Bounding H² instead of H: eight Pauli strings on four qubits

Each site has a spin ½ with Pauli matrices X, Y, Z, and a string is a product of these. Enclose the lowest eigenvalue E₀ of
  (a) H = 3Z₂ + 3X₄ + 2Z₁Y₂ + X₁X₄ − 2X₁Z₄ − 3Z₁Z₄ + 3Y₂Y₄ − 2Y₁Z₃Z₄
  (b) H = −Z₂ − 3X₄ + 3Z₁Y₂ + X₁X₄ + 2X₁Z₄ + 3Z₁Z₄ − 2Y₂Y₄ − 3Y₁Z₃Z₄
  (c) H = Z₂ + 2X₄ − Z₁Y₂ + 2X₁X₄ + 2X₁Z₄ + Z₁Z₄ + 2Y₂Y₄ − Y₁Z₃Z₄

Bounds are rounded outwards (lower ones down, upper ones up). Percentages come from the rounded numbers as printed.

(a) A sum Σ aP of mutually anticommuting strings squares to Σ a², so it is at least −√(Σ a²). Splitting the terms into such groups,
  3Z₂ + 2Z₁Y₂ ≥ −√(9 + 4) = −√13
  3X₄ − 2X₁Z₄ − 3Z₁Z₄ − 2Y₁Z₃Z₄ + 3Y₂Y₄ ≥ −√(9 + 4 + 9 + 4 + 9) = −√35
  X₁X₄ ≥ −1
and E₀ ≥ −1 − √13 − √35 ≥ −10.5217.

In H², only commuting pairs leave cross terms:
  2(3Z₂)(3X₄) = 18Z₂X₄
  2(3Z₂)(X₁X₄) = 6X₁Z₂X₄
  2(3Z₂)(−2X₁Z₄) = −12X₁Z₂Z₄
  2(3Z₂)(−3Z₁Z₄) = −18Z₁Z₂Z₄
  2(3Z₂)(−2Y₁Z₃Z₄) = −12Y₁Z₂Z₃Z₄
  2(3X₄)(2Z₁Y₂) = 12Z₁Y₂X₄
  2(3X₄)(X₁X₄) = 6X₁
  2(2Z₁Y₂)(−3Z₁Z₄) = −12Y₂Z₄
  2(2Z₁Y₂)(3Y₂Y₄) = 12Z₁Y₄
  2(X₁X₄)(−3Z₁Z₄) = 6Y₁Y₄
  2(X₁X₄)(−2Y₁Z₃Z₄) = −4Z₁Z₃Y₄
So H² = 49 + 18Z₂X₄ + 6X₁Z₂X₄ − 12X₁Z₂Z₄ − 18Z₁Z₂Z₄ − 12Y₁Z₂Z₃Z₄ + 12Z₁Y₂X₄ + 6X₁ + 12Z₁Y₄ − 12Y₂Z₄ + 6Y₁Y₄ − 4Z₁Z₃Y₄.

Grouping again,
  6X₁ + 6Y₁Y₄ − 4Z₁Z₃Y₄ ≤ √(36 + 36 + 16) = 2√22
  18Z₂X₄ − 12X₁Z₂Z₄ − 18Z₁Z₂Z₄ − 12Y₁Z₂Z₃Z₄ ≤ √(324 + 144 + 324 + 144) = 6√26
  12Z₁Y₂X₄ − 12Y₂Z₄ + 12Z₁Y₄ ≤ √(144 + 144 + 144) = 12√3
  6X₁Z₂X₄ ≤ 6
Thus H² ≤ 55 + 12√3 + 2√22 + 6√26 and E₀ ≥ −10.7592. Here squaring loses, and the first bound stands.

For an upper bound, take these blocks side by side (unnormalized, with Z = 1 on ↑):
  2i|↑↑↑⟩ + (−1 − i)|↑↑↓⟩ + 7|↑↓↑⟩ + (−2 + 2i)|↑↓↓⟩ + (−1 − i)|↓↑↑⟩ + (−1 + 2i)|↓↑↓⟩ + (4 − 2i)|↓↓↑⟩ + (−6 − 2i)|↓↓↓⟩ on sites 1, 2 and 4, with ⟨Z₂⟩ = −4/5, ⟨X₄⟩ = −37/65, ⟨X₁X₄⟩ = −48/65, ⟨X₁Z₄⟩ = 19/65, ⟨Y₁Z₄⟩ = −5/13, ⟨Z₁Y₂⟩ = −38/65, ⟨Z₁Z₄⟩ = 33/65, ⟨Y₂Y₄⟩ = −27/65
  |↓⟩ on site 3, with ⟨Z₃⟩ = −1
A term's mean is the product of its parts' means in the blocks. This gives ⟨H⟩ = 3·(−4/5) + 3·(−37/65) + 2·(−38/65) − 48/65 − 2·(19/65) − 3·(33/65) + 3·(−27/65) − 2·(−5/13)·(−1) = −659/65 ≤ −10.1384.

Hence −10.5217 ≤ E₀ ≤ −10.1384, a gap of 3.8% of the trial energy's depth below the spectrum's mean (at 0). Numerically (uncertified) E₀ ≈ −10.2094, so the lower bound has 81% of the slack.

(b) Grouping the terms,
  3Z₁Y₂ + X₁X₄ ≥ −√(9 + 1) = −√10
  −3X₄ + 2X₁Z₄ + 3Z₁Z₄ − 3Y₁Z₃Z₄ − 2Y₂Y₄ ≥ −√(9 + 4 + 9 + 9 + 4) = −√35
  −Z₂ ≥ −1
and E₀ ≥ −1 − √10 − √35 ≥ −10.0784.

The cross terms are
  2(−Z₂)(−3X₄) = 6Z₂X₄
  2(−Z₂)(X₁X₄) = −2X₁Z₂X₄
  2(−Z₂)(2X₁Z₄) = −4X₁Z₂Z₄
  2(−Z₂)(3Z₁Z₄) = −6Z₁Z₂Z₄
  2(−Z₂)(−3Y₁Z₃Z₄) = 6Y₁Z₂Z₃Z₄
  2(−3X₄)(3Z₁Y₂) = −18Z₁Y₂X₄
  2(−3X₄)(X₁X₄) = −6X₁
  2(3Z₁Y₂)(3Z₁Z₄) = 18Y₂Z₄
  2(3Z₁Y₂)(−2Y₂Y₄) = −12Z₁Y₄
  2(X₁X₄)(3Z₁Z₄) = −6Y₁Y₄
  2(X₁X₄)(−3Y₁Z₃Z₄) = −6Z₁Z₃Y₄
So H² = 46 + 6Z₂X₄ − 2X₁Z₂X₄ − 4X₁Z₂Z₄ − 6Z₁Z₂Z₄ + 6Y₁Z₂Z₃Z₄ − 18Z₁Y₂X₄ − 6X₁ − 12Z₁Y₄ + 18Y₂Z₄ − 6Y₁Y₄ − 6Z₁Z₃Y₄.

Grouping again,
  −6X₁ − 6Y₁Y₄ − 6Z₁Z₃Y₄ ≤ √(36 + 36 + 36) = 6√3
  6Z₂X₄ − 4X₁Z₂Z₄ − 6Z₁Z₂Z₄ + 6Y₁Z₂Z₃Z₄ ≤ √(36 + 16 + 36 + 36) = 2√31
  −18Z₁Y₂X₄ + 18Y₂Z₄ − 12Z₁Y₄ ≤ √(324 + 324 + 144) = 6√22
  −2X₁Z₂X₄ ≤ 2
Thus H² ≤ 48 + 6√3 + 6√22 + 2√31 and E₀ ≥ −9.8829.

For an upper bound, take these blocks side by side:
  (1 + i)|↑↑↑⟩ + (1 − i)|↑↑↓⟩ − 6|↓↑↑⟩ + (−2 − 2i)|↓↑↓⟩ on sites 1, 3 and 4, with ⟨Z₁⟩ = −5/6, ⟨X₄⟩ = 1/2, ⟨Y₄⟩ = ⟨Y₁Z₃Z₄⟩ = 5/12, ⟨X₁X₄⟩ = −5/12, ⟨X₁Z₄⟩ = −1/4, ⟨Z₁Z₄⟩ = −7/12
  4|↑⟩ + 3i|↓⟩ on site 2, with ⟨Y₂⟩ = 24/25, ⟨Z₂⟩ = 7/25
This gives ⟨H⟩ = −7/25 − 3·(1/2) + 3·(−5/6)·(24/25) − 5/12 + 2·(−1/4) + 3·(−7/12) − 2·(24/25)·(5/12) − 3·(5/12) = −2669/300 ≤ −8.8966.

Hence −9.8829 ≤ E₀ ≤ −8.8966, a gap of 11% of the trial energy's depth below the spectrum's mean (at 0). Numerically E₀ ≈ −9.3481, so the lower bound has 54% of the slack.

(c) Grouping the terms,
  −Z₁Y₂ + 2X₁X₄ ≥ −√(1 + 4) = −√5
  2X₄ + 2X₁Z₄ + Z₁Z₄ − Y₁Z₃Z₄ + 2Y₂Y₄ ≥ −√(4 + 4 + 1 + 1 + 4) = −√14
  Z₂ ≥ −1
and E₀ ≥ −1 − √5 − √14 ≥ −6.9778.

The cross terms are
  2(Z₂)(2X₄) = 4Z₂X₄
  2(Z₂)(2X₁X₄) = 4X₁Z₂X₄
  2(Z₂)(2X₁Z₄) = 4X₁Z₂Z₄
  2(Z₂)(Z₁Z₄) = 2Z₁Z₂Z₄
  2(Z₂)(−Y₁Z₃Z₄) = −2Y₁Z₂Z₃Z₄
  2(2X₄)(−Z₁Y₂) = −4Z₁Y₂X₄
  2(2X₄)(2X₁X₄) = 8X₁
  2(−Z₁Y₂)(Z₁Z₄) = −2Y₂Z₄
  2(−Z₁Y₂)(2Y₂Y₄) = −4Z₁Y₄
  2(2X₁X₄)(Z₁Z₄) = −4Y₁Y₄
  2(2X₁X₄)(−Y₁Z₃Z₄) = −4Z₁Z₃Y₄
So H² = 20 + 4Z₂X₄ + 4X₁Z₂X₄ + 4X₁Z₂Z₄ + 2Z₁Z₂Z₄ − 2Y₁Z₂Z₃Z₄ − 4Z₁Y₂X₄ + 8X₁ − 4Z₁Y₄ − 2Y₂Z₄ − 4Y₁Y₄ − 4Z₁Z₃Y₄.

Grouping again,
  8X₁ − 4Z₁Y₂X₄ − 4Z₁Y₄ ≤ √(64 + 16 + 16) = 4√6
  4Z₂X₄ − 4Y₁Y₄ − 4Z₁Z₃Y₄ ≤ √(16 + 16 + 16) = 4√3
  4X₁Z₂X₄ + 4X₁Z₂Z₄ ≤ √(16 + 16) = 4√2
  2Z₁Z₂Z₄ − 2Y₂Z₄ − 2Y₁Z₂Z₃Z₄ ≤ √(4 + 4 + 4) = 2√3
Thus H² ≤ 20 + 4√2 + 6√3 + 4√6 and E₀ ≥ −6.7711.

For an upper bound, take these blocks side by side:
  (1 + i)|↑↑↑⟩ − i|↑↑↓⟩ + (−2 + 2i)|↑↓↑⟩ + 7|↑↓↓⟩ + (1 − i)|↓↑↑⟩ + (1 + i)|↓↑↓⟩ + (−6 − i)|↓↓↑⟩ + (5 − 2i)|↓↓↓⟩ on sites 1, 2 and 4, with ⟨Z₂⟩ = −58/65, ⟨X₄⟩ = −43/65, ⟨X₁X₄⟩ = −53/65, ⟨X₁Z₄⟩ = ⟨Z₁Z₄⟩ = −24/65, ⟨Y₁Z₄⟩ = ⟨Z₁Y₂⟩ = 5/13, ⟨Y₂Y₄⟩ = −23/65
  |↑⟩ on site 3, with ⟨Z₃⟩ = 1
This gives ⟨H⟩ = −58/65 + 2·(−43/65) − 5/13 + 2·(−53/65) + 2·(−24/65) − 24/65 + 2·(−23/65) − 5/13 = −418/65 ≤ −6.4307.

Hence −6.7711 ≤ E₀ ≤ −6.4307, a gap of 5.3% of the trial energy's depth below the spectrum's mean (at 0). Numerically E₀ ≈ −6.4932, so the lower bound has 82% of the slack.